Anderson's cluster bound for the quantum Blume–Capel model on the infinite pyrochlore lattice

Each site is bonded to its six nearest neighbours. For spins 1, H = Σ J SᵢᶻSⱼᶻ + Σ D (Sᵢᶻ)² − Σ h Sᵢˣ. Enclose the ground-state energy per site, e₀, for
  J = −1; D = 2; h = 6

Bounds are rounded outwards (lower ones down, upper ones up). Percentages come from the rounded numbers as printed.

The lattice contains a tetrahedron, with bonds 1–2, 1–3, 1–4, 2–3, 2–4, 3–4. Let K be the same model on this cluster, with J = −1; D = 1; h = 3. Its couplings total ΣJ = −6, ΣD = 4, Σh = 12, which is what H has for 2 sites, counting half of each bond at a site. The lattice's symmetries reach every site and every bond, so all copies of K add up to a multiple of H. Hence e₀ is at least K's lowest level divided by that number of sites.

To avoid roots, write each coefficient as ψ times √2 for every site with Sᶻ = 0. No off-diagonal element is positive, so by Perron–Frobenius some ground state is nonnegative and has every symmetry. Up to the site permutations (1 2 3 4) and (1 2), and flipping all spins, the amplitudes (with their weights) are ψ₁ on ↑↑↑↑ (2), ψ₂ on ↑↑↑0 (16), ψ₃ on ↑↑↑↓ (8), ψ₄ on ↑↑00 (48), ψ₅ on ↑↑0↓ (48), ψ₆ on ↑↑↓↓ (6), ψ₇ on ↑000 (64), ψ₈ on ↑00↓ (48), ψ₉ on 0000 (16). The weight w counts the configurations that share an amplitude, times 2 for each site with Sᶻ = 0. K is symmetric for the squared norm Σ wψ², and ⟨K⟩ = Σ wψ(Kψ)/Σ wψ². On the amplitudes, K acts as
  (Kψ)₁ = −2ψ₁ − 12ψ₂
  (Kψ)₂ = −(3/2)ψ₁ − (3/2)ψ₃ − 9ψ₄
  (Kψ)₃ = −3ψ₂ + 4ψ₃ − 9ψ₅
  (Kψ)₄ = −3ψ₂ + ψ₄ − 3ψ₅ − 6ψ₇
  (Kψ)₅ = −(3/2)ψ₃ − 3ψ₄ + 4ψ₅ − (3/2)ψ₆ − 6ψ₈
  (Kψ)₆ = −12ψ₅ + 6ψ₆
  (Kψ)₇ = −(9/2)ψ₄ + ψ₇ − (9/2)ψ₈ − 3ψ₉
  (Kψ)₈ = −6ψ₅ − 6ψ₇ + 3ψ₈
  (Kψ)₉ = −12ψ₇
For any positive ψ, the lowest level is a weighted average of the entry-by-entry ratios Kψ/ψ, as the overlap of ψ with that nonnegative ground state shows. So the least ratio is a lower bound (Barta). ψ = (89, 62, 33, 51, 32, 24, 50, 37, 58) gives Kψ = (−922, −642, −342, −531, −665/2, −240, −520, −381, −600), so e₀ ≥ (−177/17)/2 = −177/34 ≥ −5.2059.

For an upper bound, give every site the unnormalized amplitudes (4, 4√2, 3) on ↑, 0, ↓, with ⟨Sᶻ⟩ = 7/57, ⟨(Sᶻ)²⟩ = 25/57 and ⟨Sˣ⟩ = 56/57. With 3 bonds per site, e₀ ≤ −3·(7/57)·(7/57) + 2·(25/57) − 6·(56/57) = −5483/1083 ≤ −5.0627.

Hence −5.2059 ≤ e₀ ≤ −5.0627, a gap of 2.2% of the trial energy's depth below the spectrum's mean (at 4/3).